Ground-state bootstrap of a Kerr oscillator and one linear mode with one-photon driving

Bosonic modes a and b have, with no cut-off on the number of quanta,
  H = a†²a² + 2(a† + a) + 2b†b − 2(b† + b) + (a†b† + ab).
Bound its lowest eigenvalue E₀ on both sides.

Bounds, including derived ones, are rounded outwards (lower ones down, upper ones up). Widths and growth factors come from the printed numbers.

Means are taken in a ground state, averaged over complex conjugation, so they are real. The equations of motion are
  [a, H] = 2a†a² + b† + 2
  [b, H] = a† + 2b − 2
Stationarity, ⟨[O, H]⟩ = 0, gives
  O = a: 2⟨a†a²⟩ + ⟨b⟩ + 2 = 0
  O = b: ⟨a⟩ + 2⟨b⟩ − 2 = 0
  O = a²: 4⟨a†a³⟩ + 2⟨a²⟩ + 2⟨b†a⟩ + 4⟨a⟩ = 0
  O = a†b: −2⟨a†b†a²⟩ + ⟨a²⟩ + 2⟨b†a⟩ − ⟨b²⟩ − 2⟨a⟩ − 2⟨b⟩ = 0
  O = ab: 2⟨a†a²b⟩ + ⟨a†a⟩ + 2⟨ab⟩ + ⟨b†b⟩ − 2⟨a⟩ + 2⟨b⟩ + 1 = 0
No operator lowers the ground energy, so ⟨O†[H, O]⟩ ≥ 0:
  O = a: −2⟨a†²a²⟩ − ⟨ab⟩ − 2⟨a⟩ ≥ 0
  O = a†: 2⟨a†²a²⟩ + 4⟨a†a⟩ + ⟨ab⟩ + 2⟨a⟩ ≥ 0
  O = b: −⟨ab⟩ − 2⟨b†b⟩ + 2⟨b⟩ ≥ 0
  O = b†: ⟨ab⟩ + 2⟨b†b⟩ − 2⟨b⟩ + 2 ≥ 0
  O = a†a: −⟨ab⟩ − 2⟨a⟩ ≥ 0
  O = a†b: 2⟨a†²b†a²b⟩ − ⟨a†a²b⟩ + 2⟨a†b†ab⟩ + ⟨b†ab²⟩ + 2⟨a†ab⟩ + 2⟨b†ab⟩ − 2⟨ab⟩ − 2⟨b†b⟩ + 2⟨b⟩ ≥ 0

For a short certificate, H equals −8.54 + v†Gv, where the positive pivots of G's Gaussian elimination show that it is a sum of squares:
  v = (b, a†a, b†, a, a†, 1), G = [1.8736, 0.2989, 0, 0.1206, 0.5899, −2.659; 0.2989, 1, −0.2989, −0.6738, 0.6738, −1.688; 0, −0.2989, 0.1264, 0.4101, −0.1206, 0.659; 0.1206, −0.6738, 0.4101, 1.7131, 0, 2.402; 0.5899, 0.6738, −0.1206, 0, 0.6629, −1.0758; −2.659, −1.688, 0.659, 2.402, −1.0758, 7.7507], pivots ≈ 1.9, 0.95, 0.033, 0.063, 0.0016, 0.017
So E₀ ≥ −8.54.

By themselves, squares O†O with O above weight 2 add nothing, since their leading terms can't cancel. They count in the rows that impose both ⟨O†O⟩ ≥ 0 and ⟨O†[H, O]⟩ ≥ 0. The weights are 1 for a and 2 for b. The table has the least and greatest ⟨H⟩ that the constraints allow, for all O up to a weight, from exactly checked semidefinite duals. The width between them is relative to 0.582, the best upper bound's gain over the best coherent state, whose energy is about −7.849.

constraints | free moments | lower | upper | width | seconds
squares only | 16 | −8.447 | none | — | 0.01
both, weight 2 | 14 | −8.447 | −8.313 | 0.23 | 0.04
both, weight 3 | 33 | −8.43123 | −8.4278 | 0.0059 | 0.1
both, weight 4 | 60 | −8.430819214 | −8.43081882 | 6.8×10⁻⁷ | 0.7

A trial state with 30 oscillator states a mode gives E₀ ≤ −8.430819147. With constraints left out at weight 3, each bound's distance from the opposite end of the best interval, [−8.430819214, −8.430819147], grows by the factor in brackets:

restriction | lower | upper
O above weight 2 only annihilates | −8.446 (×37) | −8.397 (×11)
O above weight 2 has at most one creation operator | −8.4360 (×13) | −8.413 (×5.9)
no O above weight 2 mixes modes | −8.4320 (×2.9) | −8.4217 (×3.0)
⟨O†[H, O]⟩ ≥ 0 only to weight 2, stationarity kept | −8.4321 (×3.1) | −8.415 (×5.2)
⟨O†O⟩ only to weight 2 | −8.4390 (×20) | −8.417 (×4.6)

With ⟨H⟩ at most the trial state's energy, the constraints bound other means, beside uncertified values.

mean of | certified at weight 3 | an optimum with squares only
a†a | [1.67525, 1.67591] | 1.68
b†b | [2.65539, 2.65609] | 2.66
a†²a² | [2.0824, 2.0845] | 2.08
a† + a | [−2.48962, −2.48896] | −2.49
a†² + a² | [2.5088, 2.5105] | 2.48
a†b + b†a | [−3.9433, −3.9418] | −3.94
a†b† + ab | [−4.3589, −4.3568] | −4.38
a†b†ab | [4.91, 5.05] | not fixed

The best coherent state, rounded to a = −1.2 and b = 1.6, gives E₀ ≤ −7.846. The ratio ⟨a†²a²⟩/⟨a†a⟩² is in [0.7414, 0.7428], so the number distribution is narrower than Poisson's. The variance of a + a† is in [0.6610, 0.6674], below the vacuum's 1. The covariance of a†a and b†b is positive, in [0.45, 0.61].